Contact forces on a line: energy bounds for AABBC with masses 6 : 3 : 1

Particles on a continuous line, at zero total momentum, have H = Σpᵢ²/2mᵢ − Σgᵢⱼ δ(xᵢ − xⱼ), with ħ = 1, masses m_A = 6, m_B = 3 and m_C = 1, and couplings g_AA = 3, g_AB = 4, g_AC = 0, g_BB = 1 and g_BC = 1. Like particles are bosons. Bound the bottom E of the spectrum of AABBC, and test its stability.

Bounds given as decimals are rounded outwards (lower ones down, upper ones up), and decimal values of ε down. Percentages come from the printed numbers.

Pairs. If the kinetic energy is shared out as Σaᵢⱼpᵢⱼ², with pᵢⱼ conjugate to xᵢ − xⱼ, each attractive pair contributes at least −g²/4a. With μ the reduced mass, the naive a = 1/(8μ) drops the pairs' overall motion, and Hall and Post's a = (mᵢ + mⱼ)/(2μΣm) does not. Their optimized version also mixes spectators' momenta into each pᵢⱼ (particles are numbered alphabetically). Percentages are gaps to the best upper bound, relative to its size.
The attractive pairs AA, AB, BB and BC get a = (1/24, 1/16, 1/12, 1/6) and E ≥ −54 + 4 × (−64) − 3 + 2 × (−3/2) = −316 (159%), or a = (2/19, 9/76, 2/19, 8/57) and E ≥ −171/8 + 4 × (−304/9) − 19/8 + 2 × (−57/32) ≥ −162.5 (33%). With p₁₂ = (p₁ − p₂)/2, p₁₃ = (p₁ − p₃)/2 + (31/220)p₂ + (23/110)p₄ + (17/110)p₅, p₃₄ = (p₃ − p₄)/2 and p₃₅ = (p₃ − p₅)/2 + (5959/12206)(p₁ + p₂) + (5947/12206)p₄, the shares can be a = (0.092422, 0.14394, 0.043740, 0.26698), rounded down, and E ≥ −143.1 (17%).

Orderings. Cut space into the orderings of the particles, and split each contact's g into shares y and y′ for the two orderings that meet there. In one ordering, give the particles numbers u that step up by y from left to right. Completing the squares |∂ᵢΨ + 2mᵢuᵢΨ|², with Σmu shifted to 0, absorbs those shares and leaves the energy ε = −2[Σmu² − (Σmu)²/Σm], so E ≥ min ε. One choice is y = g/2. Another is Barta's, 2mᵢuᵢ = −∂ᵢ ln ψ for ψ = exp(−Σκᵢⱼ|xᵢ − xⱼ|) with κ = μg, and then ε is ψ's local energy. Mirror images are counted together.
Here κ = 9 (AA), 8 (AB), 0 (AC), 3/2 (BB) and 3/4 (BC).
ordering | ε for y = g/2 | 2mu from ψ | its ε
AABBC | −1911/19 | −25, −7, 55/4, 67/4, 3/2 | −2169/16
AABCB | −2088/19 | −25, −7, 55/4, 0, 73/4 | −2291/16
AACBB | −615/19 | −25, −7, −3/2, 61/4, 73/4 | −2425/16
ABABC | −3873/19 | −25, −9/4, 9, 67/4, 3/2 | −1721/16
ABACB | −132 | −25, −9/4, 9, 0, 73/4 | −1843/16
ABBAC | −2505/19 | −25, −9/4, 3/4, 25, 3/2 | −5099/48
ABBCA | −1182/19 | −25, −9/4, 3/4, 3/2, 25 | −5099/48
ABCAB | −1689/19 | −25, −9/4, 0, 9, 73/4 | −1843/16
ABCBA | −153 | −25, −9/4, 0, 9/4, 25 | −5081/48
ACABB | −804/19 | −25, −3/2, −7, 61/4, 73/4 | −2425/16
ACBAB | −1962/19 | −25, −3/2, −3/4, 9, 73/4 | −1849/16
BAABC | −2361/19 | −73/4, −9, 9, 67/4, 3/2 | −5611/48
BAACB | −1290/19 | −73/4, −9, 9, 0, 73/4 | −5977/48
BABAC | −3600/19 | −73/4, −9, 3/4, 25, 3/2 | −1849/16
BACAB | −48 | −73/4, −9, 0, 9, 73/4 | −5977/48
BBAAC | −1749/19 | −73/4, −61/4, 7, 25, 3/2 | −2425/16
Halving is limited by ABABC, where u = (0, 2, 4, 6, 13/2) and E ≥ −2[1033/4 − (109/2)²/19] = −3873/19 (67%). Barta's choice is limited by AACBB, and gives E ≥ −2425/16 (24%).

Best shares. Maximizing min ε, with y + y′ ≥ g at each contact, is a convex problem, whose solution is rounded here. The last column compares its multipliers with the orderings' probabilities in the best one-term trial state, each rounded so that they add up to 1.
ordering | y | ε | probability
AABBC | 1.5, 2.646, 0.5, −1.7 | −122.5 | 0.140 / 0.135
AABCB | 1.5, 2.557, −1.986, 2.7 | −122.5 | 0.015 / 0.014
AACBB | 1.5, −0.329, 2.986, 0.5 | −122.5 | 0.009 / 0.008
ABABC | 1.76, 1.354, 2.007, −1.906 | −122.5 | 0.143 / 0.150
ABACB | 1.671, 1.443, −0.859, 2.906 | −122.4 | 0.016 / 0.015
ABBAC | 1.979, 0.5, 1.993, −1.295 | −122.5 | 0.098 / 0.106
ABBCA | 1.993, 0.5, 0.684, 1.295 | −122.5 | 0.007 / 0.007
ABCAB | 1.803, 0.453, 0.859, 2.069 | −122.6 | 0.010 / 0.010
ABCBA | 1.931, 0.316, 0.316, 1.931 | −122.4 | 0.003 / 0.004
ACABB | 1.141, 0.329, 2.68, 0.5 | −122.5 | 0.010 / 0.009
ACBAB | 1.255, 0.548, 1.32, 2.007 | −122.5 | 0.010 / 0.011
BAABC | 2.24, 1.5, 2.233, −1.989 | −122.5 | 0.211 / 0.217
BAACB | 2.329, 1.5, −0.793, 2.989 | −122.5 | 0.022 / 0.022
BABAC | 2.021, 1.345, 1.767, −1.255 | −122.5 | 0.150 / 0.152
BACAB | 2.197, 0.793, 0.793, 2.197 | −122.4 | 0.007 / 0.007
BBAAC | 0.5, 2.655, 1.5, −1.141 | −122.5 | 0.149 / 0.133
So E ≥ −122.6, and with six decimals in y, E ≥ −122.43 (0.22%, 0.1 s).

Upper bounds. The state exp(−Σ c × gap between neighbours) is continuous if each rate c depends only on the two groups that the gap separates, and an ordering then has weight Π1/c, as does its mirror image.
Barta's ψ has c = 25 (A|ABBC), 73/4 (B|AABC), 3/2 (C|AABB), 32 (AA|BBC), 109/4 (AB|ABC), 53/2 (AC|ABB), 67/2 (BB|AAC) and 73/4 (BC|AAB), and the weighted mean of its ε gives E ≤ −121.6. Rates (26, 18, 1.8, 31, 28, 27, 32, 19) give −121.93, and a sum of six such terms gives −122.16 (8.8 s).

Result. The same method bounds the fragments, whose energies are the break-up thresholds. For the whole cluster, −122.43 ≤ E ≤ −122.16. The thresholds obey E(AABB) ≥ −120.70, E(AABC) ≥ −61.69, E(AAB) + E(BC) ≥ −61.60 and E(ABBC) ≥ −39.25, and the rest are no lower than the last, so AABBC is stable by at least 1.4.